Closed-form bounds for a benzenoid C₃₀H₁₈ hydrocarbon of seven rings in the Hubbard model

The molecule is C₃₀H₁₈, with the SMILES c1ccc2cc3c(ccc4c3ccc3c5ccc6ccccc6c5ccc43)cc2c1. Its 30 carbons, numbered in that order, have one π orbital each, and the 36 bonds are 1–2–…–27, 28–29–30, 1–30, 4–29, 6–11, 7–28, 10–27, 14–27, 15–24 and 18–23. The Hamiltonian is H = −t Σ hᵢⱼ + U Σ nᵢ↑nᵢ↓, where hᵢⱼ = Σσ (c†ᵢσ cⱼσ + h.c.) hops along a bond. Here t = 1 and U = 4, so energies are in units of t.

We bracket E₀, the lowest energy of this finite lattice model with 30 π electrons, from the bond graph and its spectrum. Working figures are rounded, while bounds come from interval arithmetic.

Bounds are rounded outwards (lower ones down, upper ones up), and working figures to the nearest. Gaps and percentages come from the printed bounds.

The graph is bipartite, with the 15 atoms 1, 3, 5, 7, 9, 11, 13, 15, 17, 19, 21, 23, 25, 27 and 29 on one sublattice and 15 on the other, so by Lieb's theorem the ground state has spin 0. Its adjacency matrix A has no zero eigenvalues, and the eigenvalues are ±x, where y = x² solves y¹⁵ − 36y¹⁴ + 576y¹³ − … − 841 = 0. So x = 2.56627, 2.42244, 2.21471, 1.95422, 1.64373, 1.57743, 1.45461, 1.35428, 1.25592, 1.14160, 1, 0.88847, 0.72184, 0.57685 and 0.39783. Dropping the repulsion gives E₀ ≥ −2Σx ≥ −42.341.

At half filling the repulsion equals 2Σ(nᵢ − 1)². Shared equally among each atom's bonds, it leaves 36 dimers, whose lowest states are singlets at w/2 − √(w²/4 + 4), with w the mean of 4/degree over the two ends.

degrees | bonds | w | energy ≥
2 and 2 | 10 | 2 | −1.2361
2 and 3 | 16 | 5/3 | −1.3334
3 and 3 | 10 | 4/3 | −1.4416

These add up to −48.1114, worse than dropping the repulsion. Give each atom all of its repulsion and half of each hop. Its d neighbours act as one orbital with hopping √d/2, so that star's lowest energy is 1 − √(1 + d). With 18 of degree 2 and 12 of degree 3, E₀ ≥ −18×0.7321 − 12×1.0000 = −25.1778.

Langer and Mattis's bound splits H − 30 by spin, into two copies of Tσ + Σsᵢ(nᵢσ − ½), where Tσ is one spin's hopping and sᵢ = 2nᵢ,−σ − 1 = ±1 is conserved. With s the diagonal matrix of those signs, each is at least −½tr√(A² + 1 − (As + sA)). Changing sign on one sublattice reverses only the last term, so by concavity it can be dropped:
E₀ ≥ 30 − tr√(A² + 1) ≈ 30 − 2(2.7542 + 2.6207 + 2.4300 + 2.1952 + 1.9240 + 1.8677 + 1.7652 + 1.6835 + 1.6054 + 1.5176 + 1.4142 + 1.3377 + 1.2333 + 1.1545 + 1.0762) = −23.1588, and the certified bound is E₀ ≥ −23.159.

For upper bounds, let the two spins fill the negative levels of −A with opposite staggered potentials ±Δ. At Δ = 1.5, with ω = √(x² + Δ²), each eigenvalue ±x contributes −x²/ω to the hopping energy and Δ/ω to the total staggered moment.

x | eigenvalues | ω | x²/ω | Δ/ω
2.56627 | 2 | 2.9725 | 2.2156 | 0.5046
2.42244 | 2 | 2.8492 | 2.0596 | 0.5265
2.21471 | 2 | 2.6749 | 1.8337 | 0.5608
1.95422 | 2 | 2.4635 | 1.5502 | 0.6089
1.64373 | 2 | 2.2253 | 1.2142 | 0.6741
1.57743 | 2 | 2.1768 | 1.1431 | 0.6891
1.45461 | 2 | 2.0895 | 1.0126 | 0.7179
1.35428 | 2 | 2.0209 | 0.9076 | 0.7422
1.25592 | 2 | 1.9564 | 0.8062 | 0.7667
1.14160 | 2 | 1.8850 | 0.6914 | 0.7958
1.00000 | 2 | 1.8028 | 0.5547 | 0.8320
0.88847 | 2 | 1.7434 | 0.4528 | 0.8604
0.72184 | 2 | 1.6646 | 0.3130 | 0.9011
0.57685 | 2 | 1.6071 | 0.2071 | 0.9334
0.39783 | 2 | 1.5519 | 0.1020 | 0.9666

The hopping energy is −30.1276, and the moment per atom is m = 0.73867. Each atom's double occupancy is (1 − mᵢ²)/4, and uneven moments only lower the total, so this spin-density wave's repulsion is at most 30(1 − m²) ≈ 13.6310, and E₀ ≤ −16.496. A self-consistent unrestricted determinant reaches −16.543, with |n↑ − n↓| = 0.78 (28), 0.77 (3, 5, 8, 17, 19, 30), 0.76 (1, 2, 9, 12, 13, 16, 20, 21, 22, 25, 26), 0.68 (6, 10, 11, 14, 15, 23, 24, 27) and 0.67 (4, 7, 18, 29) on the atoms in brackets.

The free determinant Φ can also be mixed with Σ(nᵢ↑ − ½)(nᵢ↓ − ½)Φ. Φ's bond orders pᵢⱼ = (sign A)ᵢⱼ run from 0.457 on 6–11 to 0.766 on 8–9. Before rounding, they have Σp⁴ = 5.0576 over all pairs and Σp³ = 7.8323 over bonds. By Wick's theorem the new state has norm² v = (30 + 2×5.0576)/16 = 2.5072, and lies (42.3404 + 2×7.8323)/(4v) = 5.7838 above Φ. This two-state mixture has about −12.3404 + 2.8919 − √(2.8919² + 16v), and gives E₀ ≤ −16.411.

A product of singlets puts the six-electron ground state on the hexagons {1, 2, 3, 4, 29, 30}, {6, 7, 8, 9, 10, 11}, {14, 15, 24, 25, 26, 27} and {18, 19, 20, 21, 22, 23} (at most −3.6687 each) and the two-electron one on 12–13 and 16–17 (2 − √8 = −0.8284 each), and leaves one electron on each of atoms 5 and 28. The other 10 bonds average to zero, so E₀ ≤ −16.331.

With the unrestricted determinant, −23.159 ≤ E₀ ≤ −16.543, a gap of 40% of that state's binding energy from separate atoms. Redoing the closed-form constructions at other U, with Δ retuned (to 0, the free determinant, for U ≤ 2), gives:

U | E₀ ≥ | ≤ spin-density wave | ≤ two-state mixture | ≤ product of singlets | gap to the best of these
0.5 | −38.806 | −38.590 | −38.696 | −32.631 | 0.28%
1 | −35.682 | −34.840 | −35.245 | −29.527 | 1.2%
2 | −30.493 | −27.340 | −28.737 | −24.109 | 6.1%
8 | −15.072 | −8.786 | 7.559 | −9.136 | 65%
16 | −8.511 | −4.472 | 55.053 | −4.733 | 80%